How low can the lattice energy of rigid-ion TiOS be, over all crystal structures?

Ions are modelled as classical hard spheres with central point charges: Ti⁴⁺ of radius 0.6 Å, O²⁻ of radius 1.4 Å and S²⁻ of radius 1.85 Å. Two ions that don't overlap have the energy Z_i Z_j/r, with r in Å, so the unit is e²/(4πε₀ Å), about 14.4 eV. The radii only define a model, which needn't reproduce a real compound. Bound E₀, the infimum of the Ewald energy per formula unit over all periodic arrangements with the composition TiOS, at any density and with any cell.

Bounds are rounded outwards (lower ones down, upper ones up), and the separate crystals' energies up. Gaps come from the printed bounds, as does the final percentage saved, which is rounded up.

Onsager spreads each charge over its ion's surface. By Newton's theorem no pair energy changes, and the total with the self-energies Z²/(2R) is a nonnegative field energy. So E₀ ≥ −(16/0.6 + 4/1.4 + 4/1.85)/2 ≈ −(26.6667 + 2.8571 + 2.1622)/2 ≥ −15.85. Shells of like sign may overlap, since that only lowers their repulsion. So the cations' shells can grow by δ if the anions' shrink by δ. The best δ solves 16/(0.6 + δ)² = 4/(1.4 − δ)² + 4/(1.85 − δ)², and δ = 0.66 gives E₀ ≥ −(16/1.26 + 4/0.74 + 4/1.19)/2 ≈ −(12.6984 + 5.4054 + 3.3613)/2 ≥ −10.74.

The contact distances are Ti–Ti 1.2, Ti–O 2, Ti–S 2.45, O–O 2.8, O–S 3.25, S–S 3.7, and the radius ratios are 0.43 and 0.32. Each structure type (or its antitype) below has its free parameters tuned within a range and is shrunk until ions touch. Only the nearest shells are listed.
type | O around Ti | S around Ti | touching, to 0.5% | volume (Å³) | E, at most
PbFCl (c/a = 1.91) | 4 at 2.27, 8 at 4.57 | 4 at 3.16, 1 at 3.69 | O–O, O–S, S–S | 59.5 | −7.521
half-Heusler | 4 at 2.81, 12 at 5.39 | 4 at 2.81, 12 at 5.39 | O–S | 68.7 | −7.160
The first is P4/nmm (origin choice 1) with a = 3.962 and c/a = 1.913, Ti at (0, 1/2, 0.147), O at (0, 0, 0), S at (0, 1/2, 0.66). Separate crystals, (1/2) TiO₂ (rutile type, −9.5309 each) + (1/2) TiS₂ (rutile type, −7.2735 each), give −8.402, which is lower.
The PbFCl type lies 3.219 above the better smearing bound. No shells overlap in it, so all of that is field energy.

More generally, replace each pair energy by a smooth h_ij(r) that is no larger beyond contact. If the matrix of Fourier transforms ĥ_ij(k) is positive semidefinite, the sum of h over all pairs and self-pairs is a sum of squares over k, so E₀ ≥ −[h_TiTi(0) + h_OO(0) + h_SS(0)]/2. A semidefinite program takes h_ij as a Gaussian-smoothed pair energy plus a polynomial in r² times a Gaussian, and interval arithmetic verifies it. Its dual is the relaxed optimum, a set of neighbour shells (uncertified, and counted only above 0.02 neighbours) that no crystal need have. Gaps are relative to the best lattice energy found.
method | O touching Ti | S touching Ti | h_TiTi(0), h_OO(0), h_SS(0) | lower bound | gap | seconds (per Gaussian width)
ionic radii | – | – | 26.667, 2.857, 2.162 | −15.85 | 89% | –
shifted radii | – | – | 12.698, 5.405, 3.361 | −10.74 | 28% | –
degree 3 | 3.84 | 3.21 | 9.552, 5.531, 3.455 | −9.269 | 10% | 1.5
degree 7 | 3.35 | 2.64 | 9.2924, 5.2497, 3.2981 | −8.921 | 6.2% | 2.3
degree 15 | 3.3 | 2.55 | 9.290, 5.205, 3.276 | −8.886 | 5.8% | 4.3
degree 23 | 3.3 | 2.55 | 9.289, 5.205, 3.275 | −8.885 | 5.7% | 6.8
So −8.885 ≤ E₀ ≤ −8.402.

nearest shells | relaxed optimum | PbFCl type
Ti around Ti | 9.89 at 3.85, 5.39 at 4.80 | 4 at 3.58, 4 at 3.96
O around Ti | 3.3 at 2.00, 11.3 at 4.00 | 4 at 2.27, 8 at 4.57
S around Ti | 2.55 at 2.45, 7.29 at 4.46 | 4 at 3.16, 1 at 3.69
O around O | 7.22 at 2.80, 10.4 at 4.30 | 4 at 2.80, 4 at 3.96
S around O | 8.08 at 3.25, 1.54 at 4.77 | 4 at 3.25, 8 at 5.12
S around S | 0.23 at 3.70, 11.3 at 5.24 | 4 at 3.71, 4 at 3.96
Without the hard cores between like charges, the bound falls to −9.64, and the optimum has O–O pairs at 1.96 and O–S pairs at 2.56.

So forming TiOS from the separate crystals above can save at most 5.8% of their lattice energy.